An image state outside a metal in a parallel magnetic field

The image charge is 1, and its plane lies β = 1 behind the wall, so v = 0.25/(z + 1). In atomic units H = −½ d²/dz² + V on the continuum z > 0, with a hard wall at 0 and V = −v + 0.000002z², for B = 0.002 and an orbit centred on the wall. Enclose E, the second level.

Bounds are rounded outwards (lower ones down, upper ones up), and coefficients so as to lower each tangent and raise the parabola. Gaps and percentages come from the printed numbers.

Near 0, v ≈ 0.25 − 0.25z, and far out v ≈ 0.25/z − 0.25/z². Since V ≥ −0.25/z, the Coulomb level with one node, n = 2, gives E ≥ −0.25²/(2·2²) = −1/128. V is convex in 1/z, so it lies above its tangent at z = 16, 0.00067 − 0.2379/z. Hence E ≥ 0.00067 − 0.2379²/(2·2²) ≥ −0.00641. V is concave in z², so it lies below the parabola −0.01092 + 0.000005277z² that touches at z = 33. Its frequency is ω = √0.000010554, so E ≤ −0.01092 + 3.5ω ≤ 0.00046.

Some values, each from the unrounded v:
z | z·v | V | tangent | parabola
0.8 | 0.111 | −0.139 | −0.297 | −0.0109
3 | 0.188 | −0.0625 | −0.0786 | −0.0109
6 | 0.214 | −0.0356 | −0.0390 | −0.0107
10 | 0.227 | −0.0225 | −0.0231 | −0.0104
20 | 0.238 | −0.0111 | −0.0112 | −0.00881
30 | 0.242 | −0.00626 | −0.00726 | −0.00617
40 | 0.244 | −0.00290 | −0.00528 | −0.00248
60 | 0.246 | 0.00310 | −0.00330 | 0.00808
100 | 0.248 | 0.0175 | −0.00171 | 0.0419

Temple's E ≥ ⟨H⟩ − variance/(ρ − ⟨H⟩) needs a floor ρ under all but two levels. The tangent at z = 29, with n = 3, gives 0.00476 − 0.3312²/(2·3²) ≥ −0.00134. That is used as ρ.

Lehmann's and Ritz's bounds from z (1 + αz)exp(−αz), with a geometric sequence of α chosen afresh in each row. The moments (uncertified) are Ritz's, and the variance is that of the mixture with the highest Temple bound. Gaps are relative to the last ⟨v⟩.
functions | first α | ratio | ⟨z⟩ | ⟨v⟩ | variance | lower | upper | gap/⟨v⟩ | seconds, given the α
2 | 0.11 | 2 | 26.1 | 0.0131 | 4.2e-6 | −0.0058 | −0.0042 | 0.12 | 0.01
3 | 0.11 | 2 | 26.1 | 0.0131 | 2.7e-6 | −0.00516 | −0.00425 | 0.069 | 0.02
4 | 0.1 | 2 | 28.1 | 0.0122 | 1.7e-6 | −0.00474 | −0.00412 | 0.047 | 0.01
6 | 0.08 | 1.5 | 25.4 | 0.0132 | 1.7e-7 | −0.004394 | −0.004340 | 0.0041 | 0.02
9 | 0.08 | 1.3 | 25.3 | 0.0132 | 1.9e-8 | −0.0043517 | −0.0043454 | 4.8e-4 | 0.02
13 | 0.1 | 1.2 | 25.3 | 0.0132 | 4.1e-10 | −0.00434561 | −0.00434546 | 1.1e-5 | 0.04
18 | 0.09 | 1.2 | 25.3 | 0.0132 | 2.8e-12 | −0.00434546929 | −0.00434546836 | 7.0e-8 | 0.05

So −0.00434546929 ≤ E ≤ −0.00434546836. Half of the variance comes from z < 1.6 with two functions, and from z < 95 with 18. Relative to ⟨v⟩, the earlier lower bounds fall short of the best upper one by 26% (Coulomb) and 16% (tangent).

Varying β:
β | tangent | parabola | lower | upper
0.35 | −0.00698 | 0.00031 | −0.005517 | −0.005515
0.7 | −0.00666 | 0.00039 | −0.004814 | −0.004812
1 | −0.00641 | 0.00046 | −0.004346 | −0.004345
1.4 | −0.0061 | 0.00054 | −0.003835 | −0.003834
2.8 | −0.00523 | 0.00082 | −0.002574 | −0.002573